Gap of a frustration-free condensate with 3 modes

N bosons with annihilators a, b, c have the Hamiltonian H/N, where H = B₁†B₁ + B₂†B₂ + B₃†B₃ and
B₁ = a² − ab
B₂ = a² − bc
B₃ = ac − b²
Bound the least nonzero level Δ as N → ∞.

All bounds are rounded outwards (lower ones down, upper ones up). The percentage width comes from the printed bounds.

H is a sum of positive terms hᵢⱼ, one for each pair of particles. On monomials in the creation operators it acts by differentiation, and is an integer matrix. Two particles: H = [[4,−1,−1], [−2,1,0], [−2,0,1]] on a²,ab,bc; H = [[1,−2], [−1,2]] on ac,b²; and H = 0 on any other pair. So a pair term has norm 5.

Upper bounds. A condensate φ on which every B vanishes has zero energy. Move one boson to an eigenvector of the weighted sum of ∇B∇Bᵀ/|φ|². That state is an eigenstate of H/N up to an error of order 1/√N, so each nonzero eigenvalue x is at least Δ. For example, by amplitudes a:b:c,
0:0:1 has [[1,0,0], [0,1,0], [0,0,0]], x(x − 1)² = 0, so Δ ≤ 1.
1:1:1 has [[6,−5,−1], [−5,6,−1], [−1,−1,2]]/3, x(x − 1)(3x − 11) = 0, so Δ ≤ 1.

Lower bounds. H² sums products of pair terms that coincide (≥ 0), share one particle (T) or are disjoint (R ≥ 0). If T + tR ≥ κH for n particles and some fixed t, averaging over the n-subsets of N particles gives T + tR(n − 3)/(N − 3) ≥ κH(N − 2)/(n − 2). For large N the left side is at most H², so Δ ≥ κ/(n − 2). For n = 3, κ is the least generalized eigenvalue away from the zero mode. On the class of connected states on which H acts:
a³,a²b,a²c,ab²,abc,ac²,b³,b²c,bc²: H = [[12,−2,0,0,−1,0,0,0,0], [−6,6,0,−2,0,0,0,−2,0], [0,0,6,−2,−1,0,0,0,−2], [0,−2,−2,4,0,0,0,0,0], [−6,0,−2,0,3,0,−6,0,0], [0,0,0,0,0,2,0,−2,0], [0,0,0,0,−1,0,6,0,0], [0,−2,0,0,0,−2,0,4,0], [0,0,−2,0,0,0,0,0,2]], T = [[102,−26,2,4,−10,0,6,4,0], [−78,30,4,−10,4,4,0,−10,0], [6,4,20,−14,−4,0,6,0,−6], [12,−10,−14,12,2,0,0,0,4], [−60,8,−8,4,14,0,−36,0,0], [0,4,0,0,0,2,0,−6,0], [6,0,2,0,−6,0,24,0,0], [12,−10,0,0,0,−6,0,12,0], [0,0,−6,4,0,0,0,0,2]], 5κ⁸ − 101κ⁷ + 675κ⁶ − 1549κ⁵ − 731κ⁴ + 6201κ³ − 2967κ² − 3207κ + 138 = 0, κ = −1.645
That proves nothing.

Lower bounds on Δ as n grows. Knabe's version uses only the n-particle gap ε and the pair term's norm, and the other columns are κ/(n − 2):
n | largest matrix | gap ε of H ≥ | Knabe (ε − 5)/(n − 2) | t = 0 | t = 1 | t = 100 | seconds
3 | 9 | 0.6042 | none | fails (≈ −1.6) | fails (≈ −1.6) | fails (≈ −1.6) | 0.01
4 | 14 | 1.374 | none | fails (≈ −0.77) | fails (≈ −0.48) | 0.278 | 0.01
5 | 20 | 2.224 | none | fails (≈ −0.39) | fails (≈ −0.072) | 0.654 | 0.01
7 | 35 | 3.995 | none | fails (≈ −0.079) | 0.238 | 0.865 | 0.02
10 | 65 | 6.604 | 0.2005 | 0.0601 | 0.463 | 0.968 | 0.03
15 | 135 | 11.79 | 0.522 | 0.132 | 0.682 | 0.9948 | 0.08
25 | 350 | 21.98 | 0.738 | 0.187 | 0.826 | 0.9981 | 0.6

So 0.9981 ≤ Δ ≤ 1, a width of 0.19% of the upper bound. A worst state (uncertified) at n = 25, t = 100 has mean composition 8:7:85%, against 0:0:100% for the nearest tied best condensate above.